Frustrating spins 1 on a 9-site fragment of the face-centred cubic lattice

All 9 sites have spin s = 1. H = Σ J Sᵢ·Sⱼ over 20 bonds:
J = 1 on 1–4, 2–4, 3–5, 3–7, 3–9, 4–6, 4–8, 6–9, 8–9
J = x on 1–2, 1–3, 1–6, 2–3, 2–8, 3–6, 3–8, 5–7, 5–9, 6–8, 7–9
As x rises from 0, bound the first point x* at which the ground state's total spin changes.

Bounds are rounded outwards (lower ones down, upper ones up), and the intercepts and slopes of the states' lines are rounded up. Percentages come from the printed bounds.

Write H = A + xB. For x ≤ 0, Lieb–Mattis applies to the sublattices {1,2,3,6,8} and {4,5,7,9}, of spins 5×1 = 5 and 4×1 = 4, so S = 1. Let E be the lowest energy with S = 1, and F that of the other 9 sectors. Certified diagonalization (0.5 s) gives, at x = 0:
S | multiplets | energy ≥ | slope ⟨B⟩ ≤
0 | 232 | −10.636 | 6.371
1 | 603 | −11.581 | 9.979
2 | 750 | −11.417 | 8.799
3 | 672 | −11.107 | 6.809
4 | 468 | −10.168 | 6.478
The 5 sectors left out have energy ≥ −8.114.

Split B into solvable pieces, with S(…) summing spins:
  0.5 S(1,8)·S(2,6) ≥ −0.5×2×(2 + 1) = −3
  0.25 S(1,2,3)² ≥ 0
  0.25 S(1,3,6)² ≥ 0; likewise S(2,3,8)²
  0.25 S(3,6,8)² ≥ 0
  0.5 S(5,7,9)² ≥ 0
Pairs in several pieces get their full J: 2×0.5 = 1 on 1–2, 1–3, 1–6, 3–6, 6–8 (and pairs equivalent by symmetry). Subtract the squares' s(s+1) terms, 4.5×2 = 9. So B ≥ −3 − 9 = −12. By Weyl, F ≥ −11.417 − 12x while E's state at x = 0 gives E ≤ −11.58 + 9.979x, so x* ≥ 0.163/21.979 ≥ 0.00741.

E and F are concave, so they lie above their chords and below their states' lines ⟨A⟩ + x⟨B⟩. The spin holds while one of E's lines is under F's chords, and has changed once one of F's lines is under E's chords. A coarse scan first finds the spin changed at x = 0.5, so start there.
x = 0.5: E ≥ −9.841 with line −7.448 − 4.783x, and F ≥ −10.229 (S = 2) with line −8.489 − 3.478x.
  −11.58 + 9.979x minus F's chord is −0.163 at 0 and 3.6385 at 0.5, so x* ≥ 0.5×0.163/3.8015 ≥ 0.021.
  −8.489 − 3.478x minus E's chord is 3.092 at 0 and −0.387 at 0.5, so x* ≤ 0.5×3.092/3.479 ≤ 0.45.
x = 0.2: E ≥ −9.679 with line −11.438 + 8.799x, and F ≥ −10.162 (S = 3) with line −10.644 + 2.417x.
  −11.58 + 9.979x minus F's chord is −0.163 at 0 and 0.5778 at 0.2, so x* ≥ 0.2×0.163/0.7408 ≥ 0.044.
  −10.644 + 2.417x minus E's chord is 0.937 at 0 and −0.4816 at 0.2, so x* ≤ 0.2×0.937/1.4186 ≤ 0.133.
x = 0.1: E ≥ −10.602 with line −11.557 + 9.566x, and F ≥ −10.581 (S = 2) with line −11.362 + 7.821x.
  [0, 0.1] is safe: at worst, at 0.1, −10.600 < −10.581.
  −11.557 + 9.566x minus F's chord is −0.0194 at 0.1 and 0.5182 at 0.2, so x* ≥ 0.1 + 0.1×0.0194/0.5376 ≥ 0.103.
  −11.362 + 7.821x minus E's chord is 0.0221 at 0.1 and −0.1188 at 0.2, so x* ≤ 0.1 + 0.1×0.0221/0.1409 ≤ 0.116.
x = 0.12: E ≥ −10.4112 with line −11.545 + 9.4497x, and F ≥ −10.4294 (S = 3) with line −10.9467 + 4.3124x.
  −11.545 + 9.4497x minus F's chord is −0.01903 at 0.1 and 0.018364 at 0.12, so x* ≥ 0.1 + 0.02×0.01903/0.037394 ≥ 0.1101.
  −11.362 + 7.821x minus E's chord is 0.0221 at 0.1 and −0.01228 at 0.12, so x* ≤ 0.1 + 0.02×0.0221/0.03438 ≤ 0.1129.
x = 0.112: E ≥ −10.487 with line −11.5506 + 9.4976x, and F ≥ −10.488 (S = 2) with line −11.3465 + 7.6661x.
  −11.5506 + 9.4976x minus F's chord is −0.01984 at 0.1 and 0.0011312 at 0.112, so x* ≥ 0.1 + 0.012×0.01984/0.0209712 ≥ 0.1113.
  −11.3465 + 7.6661x minus E's chord is 0.02211 at 0.1 and −0.0008968 at 0.112, so x* ≤ 0.1 + 0.012×0.02211/0.0230068 ≤ 0.1116.

So 0.1113 ≤ x* ≤ 0.1116. The width is 0.27% of the lower end, and Weyl's bound reached 6.7% of that end. To first order in x, S = 2 would cross at (−11.417 + 11.581)/(9.979 − 8.799) ≈ 0.139. Classical spins start to cant near 0.113. Further diagonalization finds a ground state with S = 2 at x = 0.112 and 0.5; S = 0 at x = 1, 1.5 and 2; S = 1 at x = 3, 5 and 10.